Rydberg blockade on a 21-site patch of the kagome lattice, at detuning Δ = 1

21 atoms sit on a triangular grid of spacing 1 (dots are empty):
 .   1   .   .   .   .
   2   3   4   .   5
 6   .   7   .   8   .
   9  10  11  12  13
 .  14   .  15   .  16
  17   .  18  19  20
 .   .   .   .  21   .
A radius of 2.3 blockades 86 pairs. No such pair may be doubly excited. In units of half the Rabi frequency, H = −Σ σˣᵢ − Δk on the allowed configurations, where k counts excited atoms and Δ = 1. Bound the lowest energy E₀.

Bounds, including those on Hψ/ψ, ⟨k⟩ and the cliques' levels, are rounded outwards (lower ones down, upper ones up). Widths come from the printed bounds.

Keeping the blockade only inside the cliques {1}, {2,3,6,7,9,10}, {4,5}, {8,11,12,13}, {14,17,18}, {15,16,19,20,21} enlarges the space, which can only lower the energy. Each clique is then a superatom whose drive grows as √size, with lowest level −(1 + √(1 + 4×6))/2 = −3, −(1 + √(1 + 4×5))/2 > −2.792, −(1 + √(1 + 4×4))/2 > −2.562, −(1 + √(1 + 4×3))/2 > −2.303, −(1 + √(1 + 4×2))/2 = −2 and −(1 + √(1 + 4×1))/2 > −1.619, so E₀ ≥ −3 − 2.792 − 2.562 − 2.303 − 2 − 1.619 = −14.276.

Off-diagonal elements are ≤ 0, so E₀ ≥ min Hψ/ψ for any ψ > 0 (Barta). The N(k) configurations with k excitations leave at most F(k) atoms free to be excited. Take ψ = 0.62ᵏ. Then Hψ/ψ (last column) is lowest for an excited set that leaves the most free:
k | N | such a set | its free atoms | F | −k/0.62 − k − 0.62F ≥
0 | 1 | {} | {1…21} | 21 | −13.02
1 | 21 | {5} | {1,2,3,6,7,9,10,11,14…21} | 16 | −12.54
2 | 124 | {1,5} | {9,10,11,14…21} | 11 | −12.05
3 | 240 | {1,5,9} | {15,16,18,19,20,21} | 6 | −11.56
4 | 138 | {1,5,11,17} | {16,20,21} | 3 | −12.32
5 | 11 | {1,5,9,16,18} | {} | 0 | −13.07
So this ψ gives E₀ ≥ −13.07. From above, ψ = 0.6ᵏ weights the rows by N×0.36ᵏ ≈ 1, 7.56, 16.1, 11.2, 2.32, 0.0665. The unrounded weights give ⟨k⟩ ≥ 2.1693, so E₀ ≤ −(1 + 2/0.6)⟨k⟩ ≤ −9.40.

Now let ψ be any function of k. Barta gives E₀ ≥ −12.05 if every ratio r(k) = ψ(k+1)/ψ(k) has F(k)r(k) ≤ 12.05 − k − k/r(k−1). Rounding each down:
  r(0) = 12.05/21 → 0.5738
  r(1) = (12.05 − 1 − 1/0.5738)/16 → 0.5817
  r(2) = (12.05 − 2 − 2/0.5817)/11 → 0.601
  r(3) = (12.05 − 3 − 3/0.601)/6 → 0.6763
  r(4) = (12.05 − 4 − 4/0.6763)/3 → 0.7118
and finally 12.05 − 5 − 5/0.7118 ≈ 0.026 ≥ 0. This is a tridiagonal eigenproblem with squared off-diagonals (k+1)F(k) = 21, 32, 33, 24, 15. Rayleigh's upper bound replaces F(k) by its mean (k+1)N(k+1)/N(k), giving 21, 2²×124/21 ≈ 23.6, 3²×240/124 ≈ 17.4, 4²×138/240 ≈ 9.20, 5²×11/138 ≈ 1.99.

Or each excited atom brings its own factor:
atoms | neighbours | factor | true occupation ≈
5, 17 | 5: {4,8,12,13} | 0.92 | 0.49
1, 21 | 1: {2,3,4,6,7} | 0.72 | 0.22
2, 20 | 2: {1,3,4,6,7,9,10} | 0.6 | 0.14
6, 16 | 6: {1,2,3,7,9,10,14} | 0.65 | 0.14
3, 19 | 3: {1,2,4,6,7,9,10,11} | 0.5 | 0.05
8, 14 | 8: {4,5,7,11,12,13,15,16} | 0.48 | 0.05
9, 13 | 9: {2,3,6,7,10,11,14,17} | 0.62 | 0.04
4, 18 | 4: {1,2,3,5,7,8,10,11,12} | 0.65 | 0.03
7, 15 | 7: {1,2,3,4,6,8…12,14,15} | 0.25 | 0.02
10, 12 | 10: {2,3,4,6,7,9,11,12,14,15,17,18} | 0.37 | 0.02
11 | 11: {3,4,7,8,9,10,12,13,14,15,18,19} | 0.6 | 0.25
Of the 535 configurations, none is worse than the first of these three:
  {1,8,10,19} excited, none free: −4 − 1/0.72 − 1/0.48 − 1/0.37 − 1/0.5 ≥ −12.175
  {3,5,15,17} excited, none free: −4 − 1/0.5 − 2/0.92 − 1/0.25 ≥ −12.174
  {2,5,11,17,20} excited, none free: −5 − 3/0.6 − 2/0.92 ≥ −12.174
So E₀ ≥ −12.175, against −13.07 with one factor.

Barta's and Rayleigh's bounds, each optimized separately, with parameters counted after symmetry and widths relative to the 5.0491 that driving provably gains below −5:
  ψ(k), from the two tridiagonal eigenvalues (5 parameters): [−12.0479, −9.4918], 51%
  a factor per excited atom (11 parameters): [−12.1505, −9.9642], 43%
  × a function of k (15 parameters): [−11.0320, −9.9869], 21%
  × a factor per free atom (26 parameters, 0.1 s): [−10.3364, −10.0424], 5.8%
  × pair factors at distance 2 in the blockade graph (69 parameters, 0.3 s): [−10.1845, −10.0460], 2.7%
  eigenvector (all 535 configurations): [−10.0492, −10.0491]

Eigenvectors also give E₀ ≥ −9.4184 at Δ = 0.75 and −10.7552 at 1.25. By concavity in Δ, the ground state's ⟨k⟩ lies between 4(10.0491 − 9.4184) = 2.5228 and 4(10.7552 − 10.0491) = 2.8244.